Sturmian bounds for HeH₅⁶⁺ as a piece of the body-centred cubic lattice

Nuclei 1–6, of charges 1, 1, 1, 2, 1, 1, are fixed at (0,2,1), (1,1,0), (1,1,2), (1,1,4), (2,0,1) and (2,2,3), in units of 1/√3. An electron in ℝ³, at distances r₁, …, r₆ from them, has H = −½Δ − 1/r₁ − 1/r₂ − 1/r₃ − 2/r₄ − 1/r₅ − 1/r₆ in atomic units. We enclose its ground energy E.

Bounds are rounded outwards (lower ones down, upper ones up), and the ratios Mv/v up for E's lower bound and down for its upper one. Gaps and percentages of −E come from the printed bounds.

The point group Cs makes the sites within {1,5} equivalent. The table gives the distances Rᵢⱼ, the potential of the other charges Zⱼ, and ⟨H⟩ (rounded up) in each nucleus's own 1s orbital. Distances, overlaps and matrices are shown rounded, but used unrounded.
site | to 1 | to 2 | to 3 | to 4 | to 5 | to 6 | Σ Zⱼ/Rᵢⱼ | 1s energy
1 | 0 | 1 | 1 | 1.91 | 1.63 | 1.63 | 4.27 | −4.03
2 | 1 | 0 | 1.15 | 2.31 | 1 | 1.91 | 4.25 | −3.96
3 | 1 | 1.15 | 0 | 1.15 | 1 | 1 | 5.60 | −4.73
4 | 1.91 | 2.31 | 1.15 | 0 | 1.91 | 1 | 3.34 | −5.25
6 | 1.63 | 1.91 | 1 | 1 | 1.63 | 0 | 4.75 | −4.27
Site 4 gives E ≤ −5.25, and merging all 7 units of charge gives E ≥ −24.5.

In the inner product of −½Δ + k²/2, k/rᵢ = Σₙ Pᵢₙ/n, where Pᵢₙ projects on the n² Sturmians of shell n about site i (hydrogen orbitals, all with exponent k). So H ≥ −k²/2 exactly when K = Σ ZᵢPᵢₙ/n is at most k (Birman–Schwinger). Past shell N, replacing 1/n by 1/(N+1) raises K and gives a lower bound on E, while replacing it by 0 gives an upper bound. As Σₙ Pᵢₙ = 1, either leaves a finite matrix.

For N = 1, K ≤ 3.5 + ½Σ ZᵢPᵢ₁, and that sum's nonzero eigenvalues are those of Mᵢⱼ = S(Rᵢⱼ)Zⱼ, with the overlap S(R) = (1+kR)e^(−kR). For a positive v, the top one lies between the least and greatest (Mv)ᵢ/vᵢ (Collatz–Wielandt). At k = 4.6, S(1) = 0.056, S(1.15) = 0.031, S(1.63) = 0.0047, S(1.91) = 0.0015 and the rest are under 0.0005. Here are M, with its columns summed over equivalent sites, and a v:
M | 1,5 | 2 | 3 | 4 | 6 | v | Mv/v
1 | 1.005 | 0.056 | 0.056 | 0.003 | 0.005 | 1 | 1.125
2 | 0.113 | 1 | 0.031 | 0.001 | 0.001 | 1 | 1.146
3 | 0.113 | 0.031 | 1 | 0.062 | 0.056 | 1 | 1.263
4 | 0.003 | <0.001 | 0.031 | 2 | 0.056 | 1 | 2.091
6 | 0.009 | 0.001 | 0.056 | 0.113 | 1 | 1 | 1.180
So K ≤ 3.5 + 2.091/2 ≤ 4.6, and E ≥ −10.58.
For the upper bound, K ≥ Σ ZᵢPᵢ₁. At k = 2.4, S(1) = 0.308, S(1.15) = 0.236, S(1.63) = 0.098, S(1.91) = 0.056 and S(2.31) = 0.026. Here are M, with its columns summed over equivalent sites, and a v:
M | 1,5 | 2 | 3 | 4 | 6 | v | Mv/v
1 | 1.098 | 0.308 | 0.308 | 0.113 | 0.098 | 7 | 2.409
2 | 0.617 | 1 | 0.236 | 0.051 | 0.056 | 6 | 2.506
3 | 0.617 | 0.236 | 1 | 0.472 | 0.308 | 13 | 2.415
4 | 0.113 | 0.026 | 0.236 | 2 | 0.308 | 19 | 2.406
6 | 0.195 | 0.056 | 0.308 | 0.617 | 1 | 12 | 2.453
So K reaches 2.406 ≥ 2.4, and E ≤ −2.88.

More shells, with k tuned, give these bounds in interval arithmetic. Only functions invariant under Cs are needed, as the ground state is positive.
N | functions | tail 7/(N+1) | lower | upper | gap/(−E) | time
1 | 5 | 7/2 | −10.2 | −2.9 | 124% | 40 ms
2 | 21 | 7/3 | −7.02 | −4.26 | 47% | 30 ms
3 | 54 | 7/4 | −6.19 | −5.26 | 16% | 40 ms
4 | 110 | 7/5 | −6.00 | −5.68 | 5.4% | 50 ms
6 | 315 | 1 | −5.918 | −5.837 | 1.4% | 0.1 s
8 | 684 | 7/9 | −5.901 | −5.864 | 0.63% | 0.6 s
11 | 1650 | 7/12 | −5.893 | −5.877 | 0.27% | 4.0 s
From N = 6 to 11 the gap falls like N^−2.7. The upper bound passes site 4's −5.25 by N = 3. An uncertified Ritz calculation in 303 Gaussians gives −5.887.

A cut only misprices the weight beyond it. Here, uncertified, are the N = 11 trial state's weights ⟨Pᵢₙ⟩ in percent, the Gaussians' ⟨1/rᵢ⟩ = −∂E/∂Zᵢ, and the same derivative of the N = 2 lower bound.
site | n=1 | 2 | 3 | 4 | 5 | n>5 | ⟨1/rᵢ⟩ | at N=2
1 | 6.4 | 20.5 | 32.6 | 23.8 | 8.4 | 8.3 | 0.795 | 1.13
2 | 4.5 | 15.0 | 26.1 | 24.5 | 14.8 | 15.1 | 0.698 | 1.12
3 | 37.8 | 37.2 | 17.2 | 3.9 | 1.5 | 2.4 | 1.40 | 1.31
4 | 37.1 | 28.6 | 21.4 | 9.2 | 2.3 | 1.4 | 1.38 | 3.21
6 | 20.3 | 41.0 | 28.5 | 5.6 | 2.3 | 2.3 | 1.16 | 1.39
So ⟨−½Δ⟩ ≈ −5.887 + 2×0.795 + 0.698 + 1.40 + 2×1.38 + 1.16 ≈ 1.7. Cutting only some sites from 8 shells to 2 drops the lower bound from −5.901 to −6.247 for {1,5} (5.9% of −E), −6.104 for {2} (3.5%), −5.982 for {4} (1.4%), −5.938 for {6} (0.63%) and −5.935 for {3} (0.58%).

Taking one nucleus away, with the others fixed, releases its repulsion less the rise in E:
removed | N | new E | repulsion lost | net energy released
1 | 8 | [−5.184, −5.143] | [4.269, 4.270] | [3.519, 3.577]
2 | 10 | [−5.272, −5.252] | [4.254, 4.255] | [3.613, 3.650]
3 | 10 | [−4.691, −4.658] | [5.598, 5.599] | [4.363, 4.413]
4 | 10 | [−4.1823, −4.1780] | [6.687, 6.688] | [4.972, 4.994]
6 | 12 | [−4.865, −4.853] | [4.746, 4.747] | [3.706, 3.735]
Losing nucleus 4 provably releases most among these.